The second Pᵉ level of three bosons on a centre of charge 10, by projecting the repulsion

Three identical spinless bosons of unit mass and charge −1 move around a fixed charge Z = 10. In the continuum and in atomic units, H = Σᵢ(pᵢ²/2 − 10/rᵢ) + Σᵢ<ⱼ 1/rᵢⱼ. The sector Pᵉ has L = 1 and even parity, with multiplets at E₁ ≤ E₂ ≤ …. Enclose E₂.

Bounds and ranges are rounded outwards (lower ends down, upper ends up), with the blocks' levels rounded down. The shares kept and each step's gap come from the printed numbers.

Without repulsion the orbitals lie at −50/n², and Pᵉ begins with 1s2p3p at −68.056; 1s2p4p at −65.625; 1s2p5p at −64.5. So E₂ ≥ −65.625. As Z → ∞ the second level becomes 1s2p4p. The hydrogenic Slater integrals of 1s2p4p, in units of Z, are F⁰ = 59/243, G¹ = 112/2187 for 1s2p; F⁰ = 120149/1953125, G¹ = 270144/48828125 for 1s4p; F⁰ = 1457/26244, F² = 65/6561, G⁰ = 560/177147, G² = 2128/531441 for 2p4p.

For a projector P on pair functions, Cauchy–Schwarz gives 1/r₁₂ ≥ P(P r₁₂ P)⁻¹P (Bazley). With a single function this replaces ⟨1/r₁₂⟩ by 1/⟨r₁₂⟩. At Z = 10 the three pairs of 1s2p4p Pᵉ are:
pair | number | ⟨1/r₁₂⟩ | ⟨r₁₂⟩ | share kept
1s2p P° | 1 | F⁰ + G¹/3 = 2.599 | 0.5108 | 75%
1s4p P° | 1 | F⁰ + G¹/3 = 0.6336 | 2.305 | 68%
2p4p Pᵉ | 1 | F⁰ − F²/5 − G⁰ + G²/5 = 0.5118 | 2.370 | 82%
Summed over pairs, that keeps 2.81 of a repulsion of 3.74.

Let P cover all pairs from 1s, 2p–4p, so that a boson outside this set feels no repulsion. Lower all omitted orbitals of each l to the first of them, written for instance ≥5p (Fox). This comparison Hamiltonian splits into blocks. The inner block, with all three in the set, has three states, starting at −64.371 and −62.613. The others have infinitely degenerate levels. Here are the lowest few, one for each symmetry of the core, which is named by its largest component:
1s2p P° + ≥5p: −60.431 − 50/25 ≥ −62.431
1s + ≥3d, ≥3d: −50.000 − 50/9 − 50/9 ≥ −61.112
No such block undercuts −62.613, so E₂ ≥ −62.613.

Next we add hydrogenic shells or compact orbitals r^(l+j) exp(−8r), j = 0, 1, …, whose one-boson levels are also replaced by lower bounds. Compact (1,1) means one s and one p in all. At each step E₂ lies above the lesser of the two block columns, and below full CI in the same orbitals, all verified in interval arithmetic. Gaps are relative to 3.489, the best CI energy's rise above −65.625, and times leave out the integrals and the other moves.
step | added | states | inner block's second level | lowest other block | CI | gap | seconds | other moves tried, and their gaps
1 | 1s, 2p–4p | 3 | −62.613 | P° + ≥5p at −62.431 | −61.784 | 24% | 0.03 | –
2 | compact (1,1) | 12 | −62.395 | P° + ≥5p at −62.229 | −61.890 | 14% | <0.01 | 5p: 16%
3 | 5p | 20 | −62.368 | P° + ≥6p at −61.615 | −62.087 | 8.1% | <0.01 | compact (2,2,1): 8.6%
4 | compact (2,2,1) | 81 | −62.248 | P° + ≥6p at −61.520 | −62.114 | 3.8% | 0.01 | 6p: 7.4%
5 | compact (3,3,2,1) | 218 | −62.211 | P° + ≥6p at −61.498 | −62.124 | 2.5% | 0.05 | 6p: 3.4%; 3d: 3.7%
6 | compact (5,4,3,2) | 504 | −62.189 | P° + ≥6p at −61.484 | −62.130 | 1.7% | 0.06 | 6p: 2.2%; 3d: 2.4%
7 | compact (7,6,5,4,3) | 2022 | −62.170 | P° + ≥6p at −61.470 | −62.135 | 1.0% | 0.2 | 6p: 1.5%; 3d: 1.7%
8 | 3d | 2349 | −62.168 | P° + ≥6p at −61.470 | −62.135 | 0.95% | 0.2 | 6p: 0.95%
9 | 6p | 2627 | −62.167 | P° + ≥7p at −61.102 | −62.136 | 0.89% | 0.2 | 4d: 0.92%
10 | 4d | 3014 | −62.166 | P° + ≥7p at −61.102 | −62.136 | 0.86% | 0.2 | 7p: 0.89%
Thus −62.166 ≤ E₂ ≤ −62.136, from step 10.

These diagnostics are uncertified, and use unrounded values. The last CI state's repulsion of 3.23 comes mainly from the pair symmetries below. The fourth column is the share that the projection misses in each step's own CI state. The last is how far the second inner level, whichever state that then is, falls if this symmetry's repulsion is dropped.
symmetry | pairs | repulsion | missed at steps 1–10 | fall
P° | 2.00 | 2.81 | 22%, 6.5%, 5.9%, 3.1%, 2.1%, 1.5%, 0.99%, 0.98%, 0.98%, 0.97% | 2.96
Pᵉ | 1.00 | 0.426 | 17%, 8.3%, 2.5%, 2.0%, 1.2%, 0.73%, 0.62%, 0.28%, 0.28%, 0.040% | 0.443
In all 0.027 is missed, 99% of it in P° pairs, against a last gap of 0.030. Traces aside, the CI state (in brackets, the inner block's) has 1.000 (1.000) s and 2.000 (2.000) p bosons, and in unscreened orbitals it includes 79% (80%) 1s2p4p, 14% (14%) 1s2p5p, 3.8% (3.7%) 1s2p3p and 0.83% (0.79%) 1s2p6p.

A core with L = 0 and even parity can't couple with a free boson to Pᵉ. The Pᵉ continuum starts at the lowest P° level of two bosons, which a separate calculation puts in [−60.056, −60.055]. So E₂ is bound by 2.080 to 2.111. Step 10's other eigenvalues put E₁ in [−63.862, −63.830]. With the inner block's next level in place of its second, the lower bound on E₃ first clears −62.136 at step 3, with −61.615, and reaches −61.405 at step 9, which proves E₃ − E₂ ≥ 0.731.

Beyond first order, Δ = E₂ + (21/32)Z² − 0.37441Z lies in [−0.286, −0.255]. Projection and CI at other charges give:
Z = 6 (1s, 2p–6p, 3d–4d + 25 compact): E₂ in [−21.646, −21.632], Δ in [−0.268, −0.253]
Z = 18 (1s, 2p–6p, 3d + 25 compact): E₂ in [−206.208, −206.141], Δ in [−0.323, −0.255]